Bottom of the lowest band, from local energies, in a square lattice with plane group p4

A particle in the infinite continuum has H = −∇² + V, where

V = −1.5 C₁ + 0.4 C₂
C₁ = cos x cos y
C₂ = cos(2x − y) + cos(x + 2y)

Lengths are in units of a/2π and energies of (2πħ/a)²/2m, for a square of side a. Reciprocal vectors G = (h, j) have integer entries, and |G|² = h² + j². Bound the least energy E₀, which is measured from V's mean.

Bounds are rounded outwards (lower ones down, upper ones up). Percentages come from the printed numbers.

Term by term, V ≥ v = −(1.5×1 + 0.4×2) = −2.3. To improve on E₀ ≥ −2.3, write H = (∇ + ∇S)†·(∇ + ∇S) + ε, with S real and periodic. Here ε = V + ∇²S − |∇S|² is the local energy of exp(−S). The first term is nonnegative and annihilates exp(−S), so min ε ≤ E₀ ≤ max ε (Barta).

Build S from C₁ and C₂. Each symmetrized wave C below has −∇²C = tC, so its coefficient in ∇Cᵢ·∇Cⱼ is that in CᵢCⱼ times (tᵢ + tⱼ − t)/2.

wave | t | size at most
C₁ | 2 | 1
C₂ | 5 | 2
C₃ = cos x + cos y | 1 | 2
C₄ = cos 2x + cos 2y | 4 | 2
C₅ = cos(2x + y) + cos(x − 2y) | 5 | 2
C₆ = cos 2x cos 2y | 8 | 1
C₇ = cos 3x + cos 3y | 9 | 2
C₈ = cos(3x + y) + cos(x − 3y) | 10 | 2
C₉ = cos(3x − 2y) + cos(2x + 3y) | 13 | 2
C₁₀ = cos(4x − 2y) + cos(2x + 4y) | 20 | 2

C₁² = 1/4 + (1/4) C₄ + (1/4) C₆, so |∇C₁|² = 1/2 − (1/2) C₆
C₁C₂ = (1/4) C₃ + (1/4) C₅ + (1/4) C₇ + (1/4) C₉, so ∇C₁·∇C₂ = (3/4) C₃ + (1/4) C₅ − (1/4) C₇ − (3/4) C₉
C₂² = 1 + C₈ + (1/2) C₁₀, so |∇C₂|² = 5 − (5/2) C₁₀

For S = s₁C₁ + s₂C₂, ε has mean −0.5 s₁² − 5 s₂², and its terms include C₁ times −1.5 − 2 s₁ and C₂ times 0.4 − 5 s₂.

The coefficients −0.75 and 0.08 would make ∇²S cancel V. Tuned for a term-by-term estimate, S = −0.68 C₁ + 0.08 C₂ gives
ε = −0.2632 − 0.14 C₁ + 0.0816 C₃ + 0.0272 C₅ + 0.2312 C₆ − 0.0272 C₇ − 0.0816 C₉ + 0.016 C₁₀.
The waves add up to at most 0.8384 in size, so E₀ ≥ −1.102.

Tuned for the true minimum, S = −0.66 C₁ + 0.049 C₂ gives
ε = −0.229805 − 0.18 C₁ + 0.155 C₂ + 0.04851 C₃ + 0.01617 C₅ + 0.2178 C₆ − 0.01617 C₇ − 0.04851 C₉ + 0.0060025 C₁₀.
At (0, π/2), ε ≈ −0.538, and subdivision proves −0.600 ≤ ε ≤ 0.21 everywhere.

Since min ε is concave in S, it can be maximized numerically, and then proved by subdivision. The listed waves join S in order of their terms' sizes in the last ε above. The shortfall is measured from the upper end of −0.325977 ≤ E₀ ≤ −0.325976, which Ritz's method and a Schur complement give in 448 fully symmetric functions (the ground state is positive, so it has that symmetry).

waves in S | rounded coefficients of C₁, C₂ | E₀ ≥ | relative shortfall | time
C₁ and C₂ | −0.66, 0.049 | −0.600 | 84% | 28 ms
+ C₃, C₆ | −0.65, 0.052 | −0.431 | 32% | 36 ms
+ C₅, C₇, C₉ | −0.71, 0.059 | −0.385 | 18% | 81 ms
+ C₄, C₈, C₁₀ | −0.70, 0.060 | −0.375 | 15% | 89 ms
+ 10 more from the previous row's ε | −0.73, 0.062 | −0.3314 | 1.7% | 0.3 s
+ 20 more from the previous row's ε | −0.73, 0.062 | −0.32619 | 0.066% | 0.7 s

Add one wave to C₁ and C₂ and optimize again, for six of the eight others. C₃ with a rounded coefficient of 0.17 gives E₀ ≥ −0.522 (removing 28% of the shortfall), C₆ with 0.042 gives −0.512 (32%), C₇ with −0.0077 gives −0.581 (6.9%), C₉ with −0.0071 gives −0.515 (31%) and C₁₀ with 0.0018 gives −0.579 (7.7%). C₅ removes little or nothing.

Second-order perturbation theory gives −1.5²×(1/4)/2 − 0.4²×1/5 ≈ −0.3133, which is provably too high, by about 3.9% of |E₀|.